A donor in a parabolic dot

The confinement has ω_x = 0.25, ω_y = 0.5 and ω_z = 2. In effective atomic units and without spin, H = ½p² + 0.03125x² + 0.125y² + 2z² − 1/r. Enclose E, the lowest level with even parity under x → −x, even parity under y → −y and odd parity under z → −z, in the 3D continuum.

Bounds, including intermediate ones, are rounded outwards (lower ones down, upper ones up). Gaps and percentages come from the printed numbers.

Expanded, H = H₀ − 1/r with H₀ = ½p² + 0.03125x² + 0.125y² + 2z². Its normal modes have Ω = 0.25 along x; Ω = 0.5 along y; Ω = 2 along z, with one quantum of 2 for the odd parity. So its spectrum in the sector starts at E₀ = 3.375.

Dropping the harmonic terms leaves the Coulomb level n = 2, so E ≥ −1/8. Giving 0.125p² to the attraction puts its level n = 2 at −0.125/0.25. Then H₀ − 0.125p² starts at 3.375·√0.75 ≥ 2.9228. Together, E ≥ 2.4228. From above, the trial function r e^(−λr) with nℓ, abs(m) = 2p, 0 has ⟨H⟩ = 0.5λ² − 0.5λ + (591/64)/λ², and λ = 2.2 gives E ≤ 3.2280.

To prove E ≥ ε, show that H − ε has no negative eigenvalue. For a share t of the kinetic energy, write H − ε = [t(p² + λ²)/2 − 1/r] + W. The bracket is diagonal in the Sturmians, which are Coulomb functions with the common exponent λ and ⟨1/r⟩ = 1. Its entries are tλn − 1, with n = radial nodes + ℓ + 1, so only the first few are negative. If W ≥ 0, then W ≥ WP(PWP)⁻¹PW for any projector P (Aronszajn), and with P on a few Sturmians that leaves a finite matrix. For one function φ, with w = ⟨s, Wφ⟩ on each Sturmian s, the determinant changes sign, so that one negative eigenvalue is lifted, if ⟨φ, Wφ⟩ + Σw²/(tλn − 1) < 0. Sturmians left out of a table have w = 0.

Take t = 0.173, λ = 2.5 and ε = 2.528. Then H₀ − 0.0865p² starts at 3.375·√0.827 ≥ 3.0692. That is at least ε + tλ²/2 = 3.068625, so W ≥ 0. For the single Sturmian φ with nℓ, abs(m) = 2p, 0,
  Wφ = [4.135/r − 5.653 + 0.03125x² + 0.125y² + 2z²]φ.
The table has each operator's element between s and φ at λ = 1. By scaling, w is their sum with the weights −5.653/2.5 = −2.2612, 0.03125/2.5³ = 0.002, 0.125/2.5³ = 0.008 and 2/2.5³ = 0.128, plus 4.135 for s = φ.
s (nℓ, abs(m)) | overlap | x² | y² | z² | w | tλn − 1 | w²/(tλn − 1)
2p, 0 | 2 | 3 | 3 | 9 | 0.79460 | −0.135 | −4.6770
3p, 0 | −1 | −9/2 | −9/2 | −27/2 | 0.48820 | 0.2975 | 0.80114
4p, 0 | 0 | 9√10/10 | 9√10/10 | 27√10/10 | 1.1213 | 0.73 | 1.7223
4f, 2 | 0 | 2√6 | −2√6 | 0 | −0.029394 | 0.73 | 0.00118
4f, 0 | 0 | −6√10/5 | −6√10/5 | 12√10/5 | 0.93350 | 0.73 | 1.1937
5p, 0 | 0 | −3√5/10 | −3√5/10 | −9√5/10 | −0.26430 | 1.1625 | 0.060090
5f, 2 | 0 | −√3 | √3 | 0 | 0.010392 | 1.1625 | 9.29e-5
5f, 0 | 0 | 3√5/5 | 3√5/5 | −6√5/5 | −0.33004 | 1.1625 | 0.093700
The last column and ⟨φ, Wφ⟩ = 0.79460 add up to −0.010 < 0. That lifts the bracket's only negative entry, so E ≥ 2.528.

Now P takes all Sturmians with n ≤ N. The upper bound is Rayleigh–Ritz's in the same shells, with its own λ, and both are checked in interval arithmetic.
N | functions | λ | t | lower | upper | gap/binding | seconds, given λ
2 | 1 | 2.5 | 0.173 | 2.528 | 3.23 | 0.91 | 0.01
3 | 2 | 3.5 | 0.106 | 2.541 | 3.02 | 0.62 | 0.01
4 | 5 | 2.8 | 0.141 | 2.575 | 2.73 | 0.20 | 0.01
6 | 14 | 2.8 | 0.1375 | 2.594 | 2.633 | 0.051 | 0.02
8 | 30 | 4 | 0.0793 | 2.6035 | 2.6153 | 0.015 | 0.02
11 | 70 | 4 | 0.07899 | 2.60701 | 2.60838 | 0.0018 | 0.05
15 | 168 | 4 | 0.07895 | 2.607424 | 2.607494 | 9.1e-5 | 0.2
21 | 440 | 4 | 0.07894 | 2.6074457 | 2.6074479 | 2.9e-6 | 2
The binding energy obeys 0.7675521 ≤ E₀ − E ≤ 0.7675543, and relative gaps use its lower end. The earlier lower bounds fall short of the best upper one by 356% (free atom), 24% (shared kinetic energy) and 10% (one-function projection).

Keeping only the lowest angular momenta, at N = 15 and the same λ, with t searched afresh:
max ℓ | its weight in ψ at N = 21 (uncertified) | lower | upper
1 | 0.8277 | 2.548 | 2.95
3 | 0.1454 | 2.595 | 2.681
5 | 0.0226 | 2.6043 | 2.625
7 | 0.0036 | 2.60659 | 2.6115
9 | 5.8e-4 | 2.60723 | 2.60834

The best Ritz function's moments (uncertified), with the first trial's in brackets, are ⟨1/r⟩ ≈ 0.856 (1.10), ⟨x²⟩ ≈ 0.880 (0.310), ⟨y²⟩ ≈ 0.664 (0.310) and ⟨z²⟩ ≈ 0.704 (0.930).

Varying a factor on the confining frequencies:
factor | E₀ | binding at least | at most
0.3 | 1.0125 | 0.45881 | 0.45882
0.7 | 2.3625 | 0.65647 | 0.65648
1 | 3.375 | 0.76755 | 0.76756
1.4 | 4.725 | 0.89181 | 0.89183

The sector's lowest level of H + gz² is concave in g, and its slope is the mean ⟨z²⟩. So the chords between lower bounds at ±g and E ≤ 2.6074479 enclose that mean.
g | lower at g | lower at −g | mean ≥ | ≤
0.009 | 2.6137720 | 2.6011036 | 0.7026 | 0.7050
0.0009 | 2.6080802 | 2.6068092 | 0.7025 | 0.7097
0.00009 | 2.6075090 | 2.6073824 | 0.678 | 0.728